Rydberg blockade on a 16-site patch of the triangular lattice, at detuning Δ = 2

16 atoms sit on a triangular grid of spacing 1 (dots are empty):
   1   2   .   .
 3   4   5   .
   6   7   8   .
 .   9  10  11
   .  12  13  14
 .   .  15  16
A radius of 1.3 blockades 33 pairs. No such pair may be doubly excited. In units of half the Rabi frequency, H = −Σ σˣᵢ − Δk on the allowed configurations, where k counts excited atoms and Δ = 2. Bound the lowest energy E₀.

Bounds, including those on Hψ/ψ, ⟨k⟩ and the cliques' levels, are rounded outwards (lower ones down, upper ones up). Widths come from the printed bounds.

Keeping the blockade only inside the cliques {1,3}, {2,4,5}, {6,7,9}, {8,10,11}, {12,13,15}, {14,16} enlarges the space, which can only lower the energy. Each clique is then a superatom whose drive grows as √size, with lowest level −(2 + √(4 + 4×3))/2 = −3 and −(2 + √(4 + 4×2))/2 > −2.733, so E₀ ≥ −4×3 − 2×2.733 = −17.466.

Off-diagonal elements are ≤ 0, so E₀ ≥ min Hψ/ψ for any ψ > 0 (Barta). The N(k) configurations with k excitations leave at most F(k) atoms free to be excited. Take ψ = 1.09ᵏ. Then Hψ/ψ (last column) is lowest for an excited set that leaves the most free:
k | N | such a set | its free atoms | F | −k/1.09 − 2k − 1.09F ≥
0 | 1 | {} | {1…16} | 16 | −17.44
1 | 16 | {1} | {5…16} | 12 | −16
2 | 87 | {2,3} | {7…16} | 10 | −16.74
3 | 194 | {1,5,6} | {10…16} | 7 | −16.39
4 | 176 | {2,3,8,9} | {13,14,15,16} | 4 | −16.03
5 | 56 | {1,5,6,10,14} | {15} | 1 | −15.68
6 | 4 | {1,5,6,10,14,15} | {} | 0 | −17.51
So this ψ gives E₀ ≥ −17.51. From above, ψ = 1.9ᵏ weights the rows by N×3.61ᵏ ≈ 1, 57.8, 1134, 9127, 29,891, 34,334, 8853. The unrounded weights give ⟨k⟩ ≥ 4.485, so E₀ ≤ −(2 + 2/1.9)⟨k⟩ ≤ −13.69.

Now let ψ be any function of k. Barta gives E₀ ≥ −16.14 if every ratio r(k) = ψ(k+1)/ψ(k) has F(k)r(k) ≤ 16.14 − 2k − k/r(k−1). Rounding each down:
  r(0) = 16.14/16 → 1.0087
  r(1) = (16.14 − 2 − 1/1.0087)/12 → 1.0957
  r(2) = (16.14 − 4 − 2/1.0957)/10 → 1.0314
  r(3) = (16.14 − 6 − 3/1.0314)/7 → 1.033
  r(4) = (16.14 − 8 − 4/1.033)/4 → 1.0669
  r(5) = (16.14 − 10 − 5/1.0669)/1 → 1.4535
and finally 16.14 − 12 − 6/1.4535 ≈ 0.012 ≥ 0. This is a tridiagonal eigenproblem with squared off-diagonals (k+1)F(k) = 16, 24, 30, 28, 20, 6. Rayleigh's upper bound replaces F(k) by its mean (k+1)N(k+1)/N(k), giving 16, 2²×87/16 ≈ 21.8, 3²×194/87 ≈ 20.1, 4²×176/194 ≈ 14.5, 5²×56/176 ≈ 7.95, 6²×4/56 ≈ 2.57.

Or each excited atom brings its own factor:
atoms | neighbours | factor | true occupation ≈
1, 16 | 1: {2,3,4} | 1.19 | 0.45
2, 3, 14, 15 | 2: {1,4,5} | 1.35 | 0.36
5, 6, 11, 12 | 5: {2,4,7,8} | 1.19 | 0.45
8, 9 | 8: {5,7,10,11} | 0.97 | 0.18
4, 13 | 4: {1,2,3,5,6,7} | 0.29 | 0.002
7, 10 | 7: {4,5,6,8,9,10} | 0.97 | 0.17
Of the 534 configurations, none is worse than the first of these three:
  {1,5,6,11,12,16} excited, none free: −12 − 6/1.19 ≥ −17.043
  {1,5,6,10,14,15} excited, none free: −12 − 3/1.19 − 1/0.97 − 2/1.35 ≥ −17.034
  {2,3,8,9,14,15} excited, none free: −12 − 4/1.35 − 2/0.97 ≥ −17.025
So E₀ ≥ −17.043, against −17.51 with one factor.

Barta's and Rayleigh's bounds, each optimized separately, with parameters counted after symmetry and widths relative to the 2.6468 that driving provably gains below −12:
  ψ(k), from the two tridiagonal eigenvalues (6 parameters): [−16.1386, −13.8832], 85%
  a factor per excited atom (6 parameters): [−17.0235, −14.5588], 93%
  × a function of k (11 parameters): [−15.7610, −14.5617], 45%
  × a factor per free atom (17 parameters, 0.1 s): [−14.9643, −14.5833], 14%
  × pair factors at distance 2 in the blockade graph (26 parameters, 0.1 s): [−14.8290, −14.6217], 7.8%
  eigenvector (all 534 configurations): [−14.6469, −14.6468]

Elsewhere ψ(k) gives [−3.37, −3.20] at Δ = −4, [−9.17, −7.63] at Δ = 0 and [−120.31, −120.12] at Δ = 20. For large Δ the ends approach −6Δ − 6/Δ and −6Δ − 2.57/Δ.